Casimir inequalities for the spin-(3/2, ½, 3/2) Heisenberg three-leg triangular strip

Each cell n ∈ ℤ has spins aₙ, bₙ and cₙ of lengths 3/2, ½ and 3/2 (ħ = 1), and

H = Σₙ [−2 (aₙ·aₙ₊₁ + bₙ·bₙ₊₁ + cₙ·cₙ₊₁) + aₙ·bₙ + bₙ·cₙ + bₙ·aₙ₊₁ + cₙ·bₙ₊₁].

Bound the ground-state energy per cell, e, in exact rationals by adding angular momenta.

Bounds and percentage ranges are rounded outwards (lower ends down, upper ends up), but a fraction's decimal after ≈ is rounded to the nearest. The gap and percentages come from the printed bounds.

Averaged over n, let x = ⟨aₙ·aₙ₊₁ + cₙ·cₙ₊₁⟩/2, y = ⟨bₙ·bₙ₊₁⟩ and z = ⟨aₙ·bₙ + bₙ·cₙ + bₙ·aₙ₊₁ + cₙ·bₙ₊₁⟩/4, so that e = −4x − 2y + 4z. A block here is two groups of spins, with one coupling inside each and one between them. The pairs in a group of total length A add up to [A(A + 1) − Σs(s + 1)]/2, and groups of lengths A ≥ B have a scalar product in [−B(A + 1), AB]. A block's lowest level, averaged over its images under the lattice's symmetries, is a linear inequality on the means, and a linear program combines these.

Single bonds give x ≤ 9/4, y ≤ 1/4 and z ≥ −5/4, so e ≥ −9 − 1/2 − 5 = −29/2 = −14.5.

Blocks of three spins:
- b₁·(a₁ + c₁) ≥ −½×(3 + 1), so z ≥ −1 (the last optimum had −5/4).
Then e = −4x − 2y + 4z ≥ −9 − 1/2 − 4 = −27/2 = −13.5. An optimal point is x = 9/4, y = 1/4, z = −1.

Blocks of four spins:
- b₁·(a₁ + c₁ + a₂) ≥ −½×(9/2 + 1), so z ≥ −11/12 (was −1).
Then e = −4x − 2y + 4z ≥ −9 − 1/2 − 11/3 = −79/6 ≈ −13.1667. An optimal point is x = 9/4, y = 1/4, z = −11/12.

Blocks of five spins:
- b₂·(c₁ + a₂ + c₂ + a₃) ≥ −½×(6 + 1), so z ≥ −7/8 (was −11/12).
Then e = −4x − 2y + 4z ≥ −9 − 1/2 − 7/2 = −13. An optimal point is x = 9/4, y = 1/4, z = −7/8. Such blocks of six gain nothing in x, y and z alone.

All two-group blocks of up to six among seven consecutive spins (ordered a₁, b₁, c₁, a₂, …), with 9 unknowns, stay at −13.

From above, take products of blocks in which two groups at full length are coupled to their least total spin. The projection theorem gives the moments, and a bond between blocks has their product. Periods of 1, 2 and 3 cells were searched.
- Single spins, repeated every cell: point a₁, c₁ up and b₁ down. Then x = 9/4, y = 1/4 and z = −3/4, so e ≤ −25/2 = −12.5.
- Pairs: nothing lower was found.
- Up to four spins: nothing lower was found.

Numerically, locally translation-invariant density matrices on 7 spins certify e ≥ −12.952 (2 s for the best cluster tried), and a matrix-product state of bond dimension 32 certifies e ≤ −12.841 (2 s). The gap between the rational bounds −13 and −25/2 is 0.500, about 3.9% of |e| ≈ 12.841. By the numerical bounds, the rational lower bound's own error is 9 to 32% of that gap.

The matrix-product state has x = 2.235, y = 0.240 and z = −0.855 (uncertified). Its excess over −13, which includes its own error, is the sum of each inequality's slack times its multiplier:

inequality | slack | multiplier | product
x ≤ 9/4 | 0.015 | 4 | 0.060
y ≤ 1/4 | 0.010 | 2 | 0.020
z ≥ −7/8 | 0.020 | 4 | 0.080

These products, from the rounded means, add up to 0.160.